Adding strictly correlated electrons to 8 sites of a square lattice

A finite lattice model has any number of electrons, at most one per site. The sites are A (0,0), B (1,0), C (2,0), D (3,0), E (0,1), F (2,1), G (3,1), H (3,2):

  A B C D
  E   F G
        H

The Coulomb pair energy 120/r is rounded to w = 120, 85, 60, 54, 42, 40, 38, 33 at squared distances r² = 1, 2, 4, 5, 8, 9, 10, 13. For 0 ≤ x ≤ 0.85 the mean occupations are ρ = A 0.25, B 0.35, C 0.7, D 0.95, E x, F 0.5, G 0.7, H 0.15 + x. A plan is a mixture of configurations (lists of occupied sites) with these means, and V(x) is the least mean repulsion of any plan.

The pair energies are
    B   C   D   E   F   G   H
A 120  60  40 120  54  38  33
B     120  60  85  85  54  42
C         120  54 120  85  54
D              38  85 120  60
E                  60  40  38
F                     120  85
G                         120

Lower bounds. For a potential u on the sites, let c be the least of repulsion minus summed u over the 256 configurations. Averaging over a plan gives V(x) ≥ c + Σ u_i ρ_i(x), a line of slope u_E + u_H. Each u below is optimal at the stated x, and a configuration that attains c is in brackets.
1. At x = 0, u = (138, 234, 341, 306, 132, 306, 306, 199) has c = 463 − 1091 = −628 (ACDG) and Σuρ = 1042.85 + 331x, so V ≥ 414.85 + 331x.
2. At x = 0.85, u = (291, 359, 435, 396, 294, 439, 454, 345) has c = 1020 − 2215 = −1195 (ACDEGH) and Σuρ = 1468.15 + 639x, so V ≥ 273.15 + 639x.
3. Lines 1 and 2 cross at x ≈ 0.46, where u = (222, 304, 376, 341, 221, 360, 379, 272) has c = 711 − 1571 = −860 (ACDFH) and Σuρ = 1235.15 + 493x, so V ≥ 375.15 + 493x.
4. Lines 1 and 3 cross at x ≈ 0.25, where u = (187, 273, 380, 341, 181, 355, 374, 267) has c = 711 − 1530 = −819 (ACDFH) and Σuρ = 1211.6 + 448x, so V ≥ 392.6 + 448x.
5. Lines 2 and 3 cross at x ≈ 0.70, where u = (224, 321, 393, 358, 223, 397, 416, 307) has c = 711 − 1679 = −968 (ACDFH) and Σuρ = 1319.3 + 530x, so V ≥ 351.3 + 530x.
6. Lines 1 and 4 cross at x ≈ 0.19, where u = (138, 234, 341, 306, 132, 306, 329, 222) has c = 463 − 1114 = −651 (ACDG) and Σuρ = 1062.4 + 354x, so V ≥ 411.4 + 354x.
7. Lines 3 and 4 cross at x ≈ 0.39, where u = (187, 273, 380, 341, 186, 360, 379, 272) has c = 711 − 1540 = −829 (ACDFH) and Σuρ = 1218.35 + 458x, so V ≥ 389.35 + 458x.
8. Lines 3 and 5 cross at x ≈ 0.64, where u = (224, 306, 378, 343, 223, 362, 381, 272) has c = 711 − 1579 = −868 (ACDFH) and Σuρ = 1242.05 + 495x, so V ≥ 374.05 + 495x.
9. Lines 2 and 5 cross at x ≈ 0.72, where u = (262, 359, 431, 396, 261, 435, 454, 345) has c = 711 − 1869 = −1158 (ACDFH) and Σuρ = 1456.1 + 606x, so V ≥ 298.1 + 606x.
10. Lines 3 and 7 cross at x ≈ 0.41, where u = (218, 304, 380, 341, 217, 360, 379, 272) has c = 711 − 1571 = −860 (ACDFH) and Σuρ = 1236.95 + 489x, so V ≥ 376.95 + 489x.
11. Lines 2 and 9 cross at x ≈ 0.76, where u = (291, 359, 431, 396, 290, 435, 454, 345) has c = 1020 − 2207 = −1187 (ACDEGH) and Σuρ = 1463.35 + 635x, so V ≥ 276.35 + 635x.

Upper bounds. At both ends, and wherever the highest line changes, a plan attains it:
x = 0: 0.25 ACDG + 0.2 CDG + 0.15 BDFG + 0.15 BDFH + 0.15 CDF + 0.05 BCDG + 0.05 CFG costs 0.25·463 + 0.2·325 + 0.15·524 + 0.15·417 + 0.15·325 + 0.05·559 + 0.05·325 = 414.85.
Lines 1 and 6, x = 3.45/23 = 0.15: 0.25 ACDG + 0.15 BDFG + 0.15 BDFH + 0.15 CDEG + 0.15 CDFH + 0.05 BCDG + 0.05 CDG + 0.05 CFG costs 0.25·463 + 0.15·524 + 0.15·417 + 0.15·457 + 0.15·524 + 0.05·559 + 0.05·325 + 0.05·325 = 464.5.
Lines 6 and 4, x = 18.8/94 = 0.2: 0.25 ACDG + 0.2 BDFG + 0.2 CDEG + 0.2 CDFH + 0.1 BDFH + 0.05 BCGH costs 0.25·463 + 0.2·524 + 0.2·457 + 0.2·524 + 0.1·417 + 0.05·475 = 482.2.
Lines 4 and 7, x = 3.25/10 = 0.325: 0.325 CDEG + 0.2 BDFG + 0.125 ACDFH + 0.125 ACDGH + 0.1 BDFH + 0.075 CDFH + 0.05 BCGH costs 0.325·457 + 0.2·524 + 0.125·711 + 0.125·730 + 0.1·417 + 0.075·524 + 0.05·475 = 538.2.
Lines 7 and 10, x = 12.4/31 = 0.4: 0.25 CDEG + 0.2 ACDFH + 0.2 BDFG + 0.15 CDEGH + 0.1 BDFH + 0.05 ACDGH + 0.05 BCGH costs 0.25·457 + 0.2·711 + 0.2·524 + 0.15·729 + 0.1·417 + 0.05·730 + 0.05·475 = 572.55.
Lines 10 and 3, x = 1.8/4 = 0.45: 0.2 ACDFH + 0.2 BDFG + 0.2 CDEG + 0.2 CDEGH + 0.1 BDFH + 0.05 ACDGH + 0.05 BCEGH costs 0.2·711 + 0.2·524 + 0.2·457 + 0.2·729 + 0.1·417 + 0.05·730 + 0.05·692 = 597.
Lines 3 and 8, x = 1.1/2 = 0.55: 0.3 CDEGH + 0.2 ACDFH + 0.2 BDFG + 0.1 BDEFH + 0.1 CDEG + 0.05 ACDGH + 0.05 BCEGH costs 0.3·729 + 0.2·711 + 0.2·524 + 0.1·638 + 0.1·457 + 0.05·730 + 0.05·692 = 646.3.
Lines 8 and 5, x = 22.75/35 = 0.65: 0.4 CDEGH + 0.2 ACDFH + 0.1 BDEFG + 0.1 BDEFH + 0.1 BDFG + 0.05 ACDGH + 0.05 BCEGH costs 0.4·729 + 0.2·711 + 0.1·747 + 0.1·638 + 0.1·524 + 0.05·730 + 0.05·692 = 695.8.
Lines 5 and 9, x = 53.2/76 = 0.7: 0.4 CDEGH + 0.2 ACDFH + 0.15 BDEFG + 0.1 BDEFH + 0.05 ACDGH + 0.05 BCEGH + 0.05 BDFGH costs 0.4·729 + 0.2·711 + 0.15·747 + 0.1·638 + 0.05·730 + 0.05·692 + 0.05·831 = 722.3.
Lines 9 and 11, x = 21.75/29 = 0.75: 0.4 CDEGH + 0.2 ACDFH + 0.1 BDEFG + 0.1 BDEFGH + 0.1 BDEFH + 0.05 ACDGH + 0.05 BCEGH costs 0.4·729 + 0.2·711 + 0.1·747 + 0.1·1092 + 0.1·638 + 0.05·730 + 0.05·692 = 752.6.
Lines 11 and 2, x = 3.2/4 = 0.8: 0.4 CDEGH + 0.2 ACDFH + 0.15 BDEFGH + 0.1 BDEFH + 0.05 ACDEGH + 0.05 BCEGH + 0.05 BDEFG costs 0.4·729 + 0.2·711 + 0.15·1092 + 0.1·638 + 0.05·1020 + 0.05·692 + 0.05·747 = 784.35.
x = 0.85: 0.35 CDEGH + 0.2 BDEFGH + 0.15 ACDFH + 0.1 ACDEGH + 0.1 BDEFH + 0.05 BCEGH + 0.05 CDEFH costs 0.35·729 + 0.2·1092 + 0.15·711 + 0.1·1020 + 0.1·638 + 0.05·692 + 0.05·714 = 816.3.
Mixing neighbouring plans attains it in between, so V is exact throughout. Its greatest sag below its end-to-end chord is 31.22, and relative to that the largest gap was 112% with 2 lines, 21% with 3, 6.4% with 4, 4.1% with 5 to 8, 0.57% with 9 and 0.56% with 10.

At a kink two potentials are optimal, so their difference stops a combination of counts n from fluctuating:
x | slope | in every optimal plan
0.15 | 331 → 354 | n(GH) = 1
0.2 | 354 → 448 | 49n(AEF) + 45n(GH) + 39n(BC) + 35n(D) = 168, and also n(DGH) = 2
0.325 | 448 → 458 | n(EFGH) = 2
0.4 | 458 → 489 | n(ABE) = 1
0.45 | 489 → 493 | n(AE) − n(C) = 0
0.55 | 493 → 495 | n(ABCDEFG) = 4
0.65 | 495 → 530 | 7n(FGH) + 3n(BCD) = 20
0.7 | 530 → 606 | n(ABCDEFGH) = 5
0.75 | 606 → 635 | n(AE) = 1
0.8 | 635 → 639 | n(CEF) = 2
For any bias b between 354 and 448, V(x) − bx is least at x = 0.2. Of the slope's overall rise of 308, the kinks where the total number is sharp carry 94 at x = 0.2 (four electrons) and 76 at x = 0.7 (five electrons).